Orientation of bromomethane in 60 kV/cm and 300 GW/cm²

Treat bromomethane (SMILES CBr) as a rigid symmetric top with B = 9.442 GHz. A static field of 60 kV/cm acts on its dipole of 1.89 D, and a nonresonant laser of 300 GW/cm², polarized along that field, acts on its polarizability anisotropy of 1.9 Å³ (B3LYP/def2-SVPD). The coupling is 0.5034 GHz per D·kV/cm and 0.3163 GHz per Å³·GW/cm². In units of B, rounded, with constants dropped and nuclear spin ignored,

H = J² − 6.05 cos θ − 19.1 cos²θ,

where θ is the angle between axis and field. The angular momentum J has projection M = 2 on the field and K = 1 on the axis. Bound the lowest energy E in this sector, and its ⟨cos θ⟩. All claims are about this model, not about experiment.

Bounds, including derived ones and the tabulated min U and max U, are rounded outwards (lower ones down, upper ones up). Slacks come from the printed numbers.

Put c = cos θ and write the state's θ dependence as (1 − c)^(1/2)(1 + c)^(3/2)f(c). Then H takes f to −(1 − c²)f″ + (−2 + 6c)f′ + (6 − 6.05c − 19.1c²)f. Dropping the derivatives gives E ≥ −19.15, from c = 1. The field-free state f = 1 has ⟨c⟩ = 1/3 and ⟨c²⟩ = 5/21, so E ≤ −0.564.

For f = exp(∫W dc) the local energy is

U = 6 − 6.05c − 19.1c² + (−2 + 6c)W − (1 − c²)(W′ + W²),

and Barta's inequalities put E between its least and greatest values on [−1, 1]. The least is concave in W, so finding a good polynomial W is a convex problem.

W = 1 gives U = 3 − 0.05c − 18.1c², with minima −15.05 at c = −1 and −15.15 at c = 1.

W = 1.68 + 1.75c gives U = −1.9324 − 5.35c − 7.0901c² + 5.88c³ + 3.0625c⁴, with minima −6.490 at c = −1 and −6.495 at c = 0.78.

W = 2.214 + 1.696c − 0.6404c² gives U ≈ −5.0258 − 2.38709c − 1.08613c² + 4.55892c³ − 0.36939c⁴ − 2.17224c⁵ + 0.41011c⁶, with minima −6.0708 at c = −1, −6.0722 at c = 0.67 and −6.0716 at c = 1.

In the table, Ritz's upper bound uses a polynomial f of one degree more than W. Degree 25 gives E ≤ −6.02425129, which is 5.46 below the field-free state's energy. Slack is the distance from min U up to that bound, relative to 5.46. The moments are those of the dual optimum, an uncertified distribution on the lowest points of U.

degree of W | min U | slack | max U | Ritz | ⟨c⟩ | ⟨c²⟩ | time
0 | −15.2 | 168% | 3.1 | −4.1 | 0.333 | 1.000 | 30 ms
1 | −6.50 | 8.7% | −1.0 | −5.54 | 0.727 | 0.612 | 50 ms
2 | −6.073 | 0.89% | −4.5 | −5.938 | 0.747 | 0.595 | 70 ms
3 | −6.0267 | 0.045% | −5.04 | −6.013 | 0.749 | 0.593 | 100 ms
5 | −6.024286 | 0.00064% | −1.5 | −6.024183 | 0.749 | 0.592 | 200 ms
7 | −6.0242585 | 0.00013% | −5.36 | −6.02425112 | 0.749 | 0.592 | 400 ms

The state of degree 25 has ⟨c⟩ = 0.749 and ⟨c²⟩ = 0.592. Altogether −6.0242585 ≤ E ≤ −6.02425129, or about −56.88 GHz for bromomethane. Barta's lower bound is closer than Ritz's upper one at degree 1, 2, 3 and 5. The constant W = 6.05/6 would make U flat, and the bound exact, if the cos²θ coupling were W² ≈ 1.02 in place of 19.1.

E is concave in the coupling x = 6.05 of cos θ, with slope −⟨cos θ⟩. Lower bounds on either side (each from its own W), with the Ritz bound at x (rounded up), therefore enclose the slope. W of degree 0 gives E ≥ −6 at x = −23.95 and E ≥ −30 at 36.05, so (−6 + 6)/30 ≤ ⟨cos θ⟩ ≤ (−6 + 30)/30, or 0.00 ≤ ⟨cos θ⟩ ≤ 0.80. W of degree 1 gives E ≥ 0.4 at x = −3.95 and E ≥ −14 at 16.05, so (0.4 + 6)/10 ≤ ⟨cos θ⟩ ≤ (−6 + 14)/10, or 0.64 ≤ ⟨cos θ⟩ ≤ 0.80. W of degree 7 gives E ≥ −5.949424 at x = 5.95 and E ≥ −6.099146 at 6.15, so (−5.949424 + 6.024251)/0.1 ≤ ⟨cos θ⟩ ≤ (−6.024251 + 6.099146)/0.1, or 0.74827 ≤ ⟨cos θ⟩ ≤ 0.74895. The mean dipole of bromomethane along the field is between 1.4142 and 1.4156 D.

Gaps and ratios use the printed bounds unless stated. Intermediate decimals and uncertified values are each rounded from full precision. The final lower bound is the table's at degree 7.